Quantum bond vibrations in a C₁₈H₁₂ skeleton with two five-membered rings and two six-membered rings

In a Su–Schrieffer–Heeger model without Coulomb terms, 18 π electrons in all, each of spin ½, move on 18 carbon atoms, bonded along 1–2–3–4–5–6–1, 4–9–10–11–12–13–14–15–10, 5–7–8–9, 7–18–17–16–8. The one-electron matrix h has −t on each of the 21 bonds, and each t is the coordinate of its own untruncated oscillator, with the potential (t − 1)²/κ and the quantum ω. In units of an unstrained bond's hopping, κ = 0.5 and ω = 0.2. Enclose the ground energy E, counted from the free oscillators' zero-point energy.

Bounds are rounded outwards (lower ones down, upper ones up), and both terms of a bond's energy are rounded so as to lower it. The tables' gaps come from the printed numbers.

At t = 1, det(x + h) = (x − 1)²(x + 1)²(x¹⁴ − 19x¹² + 141x¹⁰ − 4x⁹ − 520x⁸ + 42x⁷ + 997x⁶ − 154x⁵ − 933x⁴ + 228x³ + 330x² − 112x − 4). The occupied Hückel levels are −2.562, −2.070, −1.878, −1.478, −1.193, −1.000, −1.000, −0.753, −0.456, which before rounding give −24.778. A Lewis structure that doubles 1–6, 2–3, 4–5, 7–18, 8–9, 10–15, 11–12, 13–14, 16–17, at t = 1.5, gives E ≤ −9·2.5 = −22.5.

At any geometry the electrons' energy is at least −tr|X|, with X = h − μ, and tr|X| ≤ tr(A + XA⁻¹X)/2 for every matrix A > 0. That is quadratic in the t's, so H lies above a set of softened harmonic oscillators. For μ = 0 and a diagonal A, each atom adds −A/2. A bond gains −ct², with c the mean of 1/A on its two atoms, and its ground energy is −c/(1 − κc) + (ω/2)(√(1 − κc) − 1).
A = 2, as in McClelland's bound, gives E ≥ −18·1 − 21(0.6667 + 0.0134) = −32.2821. Better, take A = 1.9 on the twelve atoms with two bonds and 2.3 on the six atoms with three bonds:
nine bonds of type 2–2: c = 10/19, 1 − κc = 14/19, energy −0.7143 − 0.0142
six bonds of type 2–3: c = 210/437, 1 − κc = 332/437, energy −0.6326 − 0.0129
six bonds of type 3–3: c = 10/23, 1 − κc = 18/23, energy −0.5556 − 0.0116
So E ≥ −(12·1.9 + 6·2.3)/2 − 9·0.7285 − 6·0.6455 − 6·0.5672 = −32.1327.

From above, relaxing the bonds to t = 1 + κp, with p the bond order, moves the levels to −3.24, −2.71, −2.47, −1.90, −1.55, −1.34, −1.31, −0.96, −0.67, at an elastic cost of 3.784. From the unrounded levels, that determinant gives E ≤ −28.536, and mixing in states with one phonon and one electron–hole pair gives E ≤ −28.643 (20 ms). The unrounded levels' HOMO–LUMO gap goes from 0.489 to 0.767. The tables give upper minus lower bound relative to the upper bound's gain over Hückel, here 3.865. The choice A = |X|, with μ at the Fermi level, makes the inequality exact at one geometry. At the relaxed one its diagonal is 1.75, 1.75, 1.72, 1.99, 1.98, 1.72, 1.91, 1.93, 1.86, 2.06, 1.71, 1.79, 1.74, 1.79, 1.71, 1.61, 1.69, 1.61. The first two rows are worked above, and each later bound is a separate certificate with a full matrix A.
A | E ≥ | gap
a number | −32.2821 | 94%
by number of bonds | −32.1327 | 90%
|X| with every t ≈ 1.29 | −29.199 | 14%
|X| at the relaxed geometry | −29.049 | 11%
optimized (30 ms) | −29.018 | 9.7%

At the relaxed geometry the comparison potential touches the true one and is convex, so for classical nuclei that geometry is the global minimum (to 10⁻⁶ in energy). The optimized A leaves frequencies of 0.61 to 0.88 times ω. Against the determinant it loses 0.482, 4.8% of that in the potential's minimum and 95.2% in zero-point energy, while the phonon admixture gains 0.107. Uncertified:
bonds | Hückel p | relaxed t | mean t in the lower bound
1–2, 12–13, 13–14 | 0.65 | 1.33 | 1.32
1–6 | 0.66 | 1.32 | 1.33
2–3 | 0.67 | 1.33 | 1.33
3–4 | 0.61 | 1.31 | 1.30
4–5 | 0.54 | 1.28 | 1.27
4–9 | 0.44 | 1.19 | 1.21
5–6 | 0.64 | 1.33 | 1.31
5–7 | 0.38 | 1.16 | 1.18
7–8 | 0.51 | 1.24 | 1.24
7–18 | 0.65 | 1.36 | 1.33
8–9 | 0.56 | 1.31 | 1.29
8–16 | 0.49 | 1.22 | 1.24
9–10 | 0.45 | 1.21 | 1.21
10–11, 10–15 | 0.59 | 1.30 | 1.29
11–12, 14–15 | 0.69 | 1.34 | 1.34
16–17 | 0.72 | 1.39 | 1.36
17–18 | 0.58 | 1.26 | 1.28

one change | range of relaxed t | E ≥, relaxed A | E ≥, optimized A | E ≤ | gap
ω = 0.03 | as above | −28.614 | −28.613 | −28.554 | 1.6%
ω = 0.3 | as above | −29.305 | −29.242 | −28.688 | 14%
ω = 0.5 | as above | −29.816 | −29.667 | −28.767 | 23%
ω = 1 | as above | −31.095 | −30.643 | −28.922 | 42%
κ = 0.1 | 1.04 to 1.07 | −25.645 | −25.642 | −25.553 | 11%
κ = 0.2 | 1.07 to 1.15 | −26.504 | −26.495 | −26.327 | 11%
κ = 0.3 | 1.11 to 1.23 | −27.357 | −27.342 | −27.099 | 10%
κ = 1.2 | 1.32 to 2.04 | unstable | −34.802 | −34.087 | 7.7%
κ = 1.5 | 1.38 to 2.34 | unstable | −37.271 | −36.452 | 7.0%